Second-order bounds on the kinetic energy of disulfane

Disulfane, HSSH, is a chain H–S–S–H with dihedral angle τ (0° is cis), with its middle bond along z. It has S–H = 1.36 Å, S–S = 2.10 Å, ∠HSS = 98° and τ = 90°. Ĥ is the Coulomb Hamiltonian of 14 electrons (20 more are frozen) in 10 orbitals: 6a² 6b² 7a² 7b² 8a² 8b² 9a² of Hartree–Fock (RHF) in cc-pVDZ, and the 3 virtual combinations closest to the STO-3G space. Its rounded integrals define a finite-basis problem, not the continuum one. Energies are in Eh, with totals counted from E(RHF) = −796.223 Eh. The Fock levels are 6a −1.049 (89% on S), 6b −0.886 (79% on S), 7a −0.590 (65% on S), 7b −0.546 (76% on S), 8a −0.473 (100% on S), 8b −0.385 (95% on S), 9a −0.382 (96% on S), 9b 0.221 (100% on S), 10a 0.388 and 10b 0.391 (51% on H). Percentages are uncertified weights of orbitals on sets of like atoms and, below, of vectors in excitations i → a of the RHF determinant (only the largest are listed).

ψ is the lowest of 2500 ¹A states (in C₂), and A is the kinetic energy, ½Σp² over the 14 active electrons (in Eh). Operators are projected on these states. Enclose ⟨A⟩ in ψ with a width quadratic in the error of the trial states φ: the normalized Møller–Plesset wavefunctions through a given order. A sharp floor under the second level may be used. Bounds are rounded outwards. Widths are taken from the printed bounds; other table entries, intermediate steps and diagnostics use unrounded values.

As exceptions, shares of the width and ratios quoted in the text come from the printed numbers. The bound s on the sine of φ's angle to ψ is rounded up.

The one-electron matrix of A has the rounded eigenvalues 0.78 (×2), 1.7 (×2), 1.84, 2.24, 2.34, 3.22, 3.29, 3.82. Filling the unrounded ones from either end with 7 pairs gives A₋ = 22.7 ≤ A ≤ A₊ = 36.9. The second ¹A level (92% 8b → 9b), rounded down, is β = 0.218. A verified Cholesky factorization of Ĥ − β plus a rank-one term proves that only ψ lies below it (this step needs the whole matrix, and is not timed below). Let E and a be the means in φ, r = (Ĥ − E)φ, σ = ‖r‖ and f = (A − a)φ. By Temple and Eckart, the sine of φ's angle to ψ is at most s = σ/√(σ² + (β − E)²).

For x ⊥ φ, subtracting [Ĥ, |x⟩⟨φ| − |φ⟩⟨x|] from A leaves ⟨A⟩ unchanged since ψ is an eigenstate (the hypervirial theorem). In φ, the mean becomes a′ = a − 2⟨r, x⟩ and the spread ρ = ‖f − Kx‖, where K is Ĥ − E projected off φ. Splitting ψ along and across φ then puts ⟨A⟩ between a′ ∓ 2sρ + s²(A∓ − a′ ∓ 2σ‖x‖), and solving Kx ≈ f removes the term linear in s.

Order 4 has E = −0.0553 and σ = 0.008065, so s = 0.008065/√(0.008065² + 0.2733²) ≈ 0.0295. It has a = 25.6652, ‖f‖ = 2.073 and ⟨r, f⟩ = −0.00278. On f, K has mean 0.89861 and root mean square 0.92945, so the best multiple is x = (0.89861/0.92945²) f = 1.04 f, with ρ = 2.073×√(1 − (0.89861/0.92945)²) ≈ 0.530. With x minimizing ρ among m vectors f, Kf, …:
m | ms | ρ | ‖x‖ | a′ | 2sρ | lower | upper
0 | – | 2.07 | 0 | 25.6652 | 0.122 | 25.54 | 25.80
1 | 45 | 0.530 | 2.16 | 25.6710 | 0.0312 | 25.637 | 25.713
2 | 90 | 0.196 | 2.41 | 25.6714 | 0.0115 | 25.657 | 25.693
4 | 150 | 0.0572 | 2.49 | 25.6712 | 0.00337 | 25.665 | 25.685
8 | 220 | 0.00870 | 2.51 | 25.6712 | 0.000513 | 25.668 | 25.682
16 | 360 | 0.000232 | 2.51 | 25.6712 | 1.37×10⁻⁵ | 25.668 | 25.682

At m = 8 the bounds are 25.6712 − 0.000513 − 0.000870×(2.97 + 0.040) and 25.6712 + 0.000513 + 0.000870×(11.23 + 0.040). The two terms in ρ are then 7.3% of the width, against 94% at m = 0. The last x is 26% 7a → 10a, 23% 6b → 10b and 12% 7b → 10b, and its largest contributions to a′ − a are 0.00091 (8a² → 9b²), 0.00071 (6b → 10b) and 0.00042 (7b → 9b).

Diagonalization gives 25.67138, from which these errors are counted. Each row uses the first m within 15% of its best width (before clipping to A's range), and the last column divides its width by 0.122, the distance from RHF's 25.549 to the uncertified true 25.671 (A₋ or A₊ marks a bound no better than that):
φ | dimension | σ | s | error of a | of the last a′ | width at m = 0 | m used | lower | upper | relative width
RHF | 1 | 0.268 | 0.777 | −0.12 | −0.13 | 13 | 2 | A₋ | 34 | 93
order 1 | 132 | 0.0919 | 0.327 | −0.066 | −0.020 | 4.3 | 4 | 25.2 | 27.0 | 15
order 2 | 1514 | 0.0390 | 0.142 | −0.030 | −0.0039 | 1.6 | 4 | 25.58 | 25.92 | 2.8
order 3 | 2500 | 0.0176 | 0.0644 | −0.014 | −0.00079 | 0.61 | 8 | 25.656 | 25.719 | 0.52
order 4 | 2500 | 0.00806 | 0.0295 | −0.0062 | −0.00017 | 0.26 | 8 | 25.668 | 25.682 | 0.11
order 6 | 2500 | 0.00171 | 0.00625 | −0.0012 | −7.5×10⁻⁶ | 0.053 | 16 | 25.67125 | 25.67182 | 0.0047

From order 1 to order 6, s falls 52-fold, the plain width 81-fold and the corrected one 3200-fold. The RHF value, 25.548528, is first excluded by order 2, and order 6 proves that correlation in this space raises ⟨A⟩ by 0.12272 to 0.12330 Eh. Of the uncertified shift, 0.122, changes of occupation (chiefly 7a −0.025, 8a −0.024, 9b +0.037, 10a +0.027 and 10b +0.027) supply 0.119. The other 0.003 is off-diagonal, A_pq times the density matrix, with its largest terms from 7b–10b (2×0.570×(−0.00835) ≈ −0.0095), 6b–10b (2×0.874×0.00539 ≈ 0.0094) and 9a–10a (2×0.289×(−0.0146) ≈ −0.0084).

Changing S–H from 1.36 Å, with new orbitals, order 6 gives:
S–H | RHF | range | s | m | ρ | a′ | lower | upper
1.20 Å | 26.12 | [23.1, 37.9] | 0.0044 | 16 | 0.00029 | 26.23191 | 26.23185 | 26.23215
1.60 Å | 25.02 | [22.4, 35.8] | 0.012 | 16 | 0.00020 | 25.1855 | 25.1851 | 25.1869
1.80 Å | 24.76 | [22.2, 35.1] | 0.023 | 16 | 0.00020 | 24.9802 | 24.9787 | 24.9855
2.20 Å | 24.48 | [22, 34.2] | 0.087 | 8 | 0.019 | 24.872 | 24.846 | 24.946

So ⟨A⟩ falls at each step from 1.20 Å to 2.20 Å.